Moment bounds for ions of spin 1/2 and 1 joined by a ligand at 95°

The cluster has five orbitals and seven electrons, with model parameters in eV:
- ion A: orbital d₁ at ε = −1; U = 4
- ligand L: orbitals x and y at ε = −8; U = 4, J = 0.8
- ion B: orbitals d₁ and d₂ at ε = −3.4; U = 4, J = 0.8
Each atom has Σ εᵢnᵢ + U Σ nᵢ↑nᵢ↓, plus Kanamori's (U − 5J/2)nᵢnⱼ − 2J Sᵢ·Sⱼ + J(c†ᵢ↑c†ᵢ↓cⱼ↓cⱼ↑ + h.c.) for each pair of its orbitals. The hopping −t Σσ (c†ᵢσ cⱼσ + h.c.) has t = 0.44 for A(d₁)–L(x); t = −0.44 for B(d₁)–L(x); t = 0.41 for A(d₁)–L(y) and B(d₁)–L(y).

E(S) is this finite model's lowest energy with total spin S, measured from −22.2 eV, the rounded minimum without hopping. Do high-degree operators on single atoms or bilinears between atoms give the better lower bound?

Bounds are rounded outwards (lower ones down, upper ones up). Gaps and percentages come from the printed numbers, and those marked ≤ are rounded up.

Writing n(s) for n electrons with spin s, the interacting atoms have these lowest energies at and near their fillings:
- A: 0(0) at 0; 1(1/2) at −1; 2(0) at 2
- L: 2(0) at −12.8; 2(1) at −14.4; 3(1/2) at −16; 4(0) at −16
- B: 1(1/2) at −3.4; 2(0) at −3.6; 2(1) at −5.2; 3(1/2) at −2.2

Without hopping, a lowest state has 1(1/2) on A, 4(0) on L and 2(1) on B, at −1 − 16 − 5.2. With it, numerical eigenvectors give E(1/2) ≤ −0.22977 and E(3/2) ≤ −0.23048. For certified lower bounds we minimize ⟨H⟩ over symmetric moments that make ⟨X†Y⟩ positive semidefinite for X and Y in one list for the whole cluster, in a state annihilated by Σnᵢ − 7, by the total Sᶻ − S and S⁺, and by operators that lead to an impossible sector. The list always has 1, c, c† and the bilinears within each atom.

One route adds the bilinears between atoms, which gives the D, Q and G conditions. The other makes each interacting atom's density matrix positive, and adds the spin-½ parts of its cubic operators c†cc and quintic ones c†c†ccc, with adjoints, in which just one orbital, a hopping one, appears an odd number of times. For example, with L's orbitals numbered in order, the commutator of c₁↑ with that atom's energy is −8c₁↑ + 4n₁↓c₁↑ + 1.6n₂↑c₁↑ + 2.4n₂↓c₁↑ − 0.8S⁻₂c₁↓ + 0.8c†₁↓c₂↓c₂↑. Spin dressing adds Sᶻc↑ + S⁻c↓, with an ion's spin and another atom's hopping electron.

constraints | moments for each S | seconds | E(1/2) ≥ | E(3/2) ≥ | gap/|E(1/2)|
atomic density matrices | 127, 127 | 0.2 | −0.2531 | −0.2322 | 10%
those + cubic | 277, 277 | 0.5 | −0.2370 | −0.23050 | 3.1%
those + cubic + quintic | 549, 549 | 1.6 | −0.2368 | −0.23049 | 3.1%
DQG | 273, 273 | 0.3 | −0.22978 | −0.23049 | ≤0.01%
DQG + atomic density matrices | 285, 285 | 0.4 | −0.22978 | −0.23049 | ≤0.01%
both routes | 645, 645 | 2.7 | −0.22978 | −0.23049 | ≤0.01%
both + spin dressing | 847, 847 | 3.6 | −0.22978 | −0.23049 | ≤0.01%

For the doublet, which hopping takes down to −0.230 eV, DQG ends within 0.01 meV, while the atomic route leaves 7.03 meV. The trial states put the doublet 0.71 meV above the quartet, and the table proves at least 0.7 meV. These are some uncertified optimal moments for S = 1/2, each rounded on its own, where a hop is Σσ (c†c + h.c.).

mean of | first row | with cubic | DQG | last row | trial state, symmetrized
electrons in A(d₁) | 1.000 | 1.012 | 1.035 | 1.035 | 1.035
electrons in L(x) | 1.927 | 1.959 | 1.963 | 1.963 | 1.963
electrons in L(y) | 1.989 | 1.965 | 1.968 | 1.968 | 1.968
electrons in B(d₁) | 1.000 | 1.022 | 1.035 | 1.035 | 1.035
electrons in B(d₂) | 1.084 | 1.042 | 1.000 | 1.000 | 1.000
spin squared on A | 0.750 | 0.741 | 0.724 | 0.724 | 0.724
spin squared on B | 1.895 | 1.919 | 1.957 | 1.957 | 1.957
hop A(d₁)–L(x) | 0.499 | 0.289 | 0.269 | 0.269 | 0.269
hop A(d₁)–L(y) | 0.082 | 0.266 | 0.247 | 0.247 | 0.247
hop L(x)–B(d₁) | −0.499 | −0.282 | −0.269 | −0.269 | −0.269
hop L(y)–B(d₁) | 0.081 | 0.260 | 0.247 | 0.247 | 0.247
spin product of A and B | −0.928 | −0.938 | −0.948 | −0.948 | −0.948

Scaling every hopping changes the comparison as follows, leaving out S = 3/2 (within 1 meV throughout).

S | factor | E(S) ≤ | with cubic | gap | DQG | gap
1/2 | 0.25 | −0.015021 | −0.015051 | 0.20% | −0.015022 | ≤0.01%
1/2 | 0.5 | −0.059514 | −0.05998 | 0.78% | −0.059515 | ≤0.01%
1/2 | 2 | −0.82277 | −0.9038 | 9.8% | −0.82280 | ≤0.01%
1/2 | 4 | −2.56040 | −3.026 | 18% | −2.56067 | ≤0.02%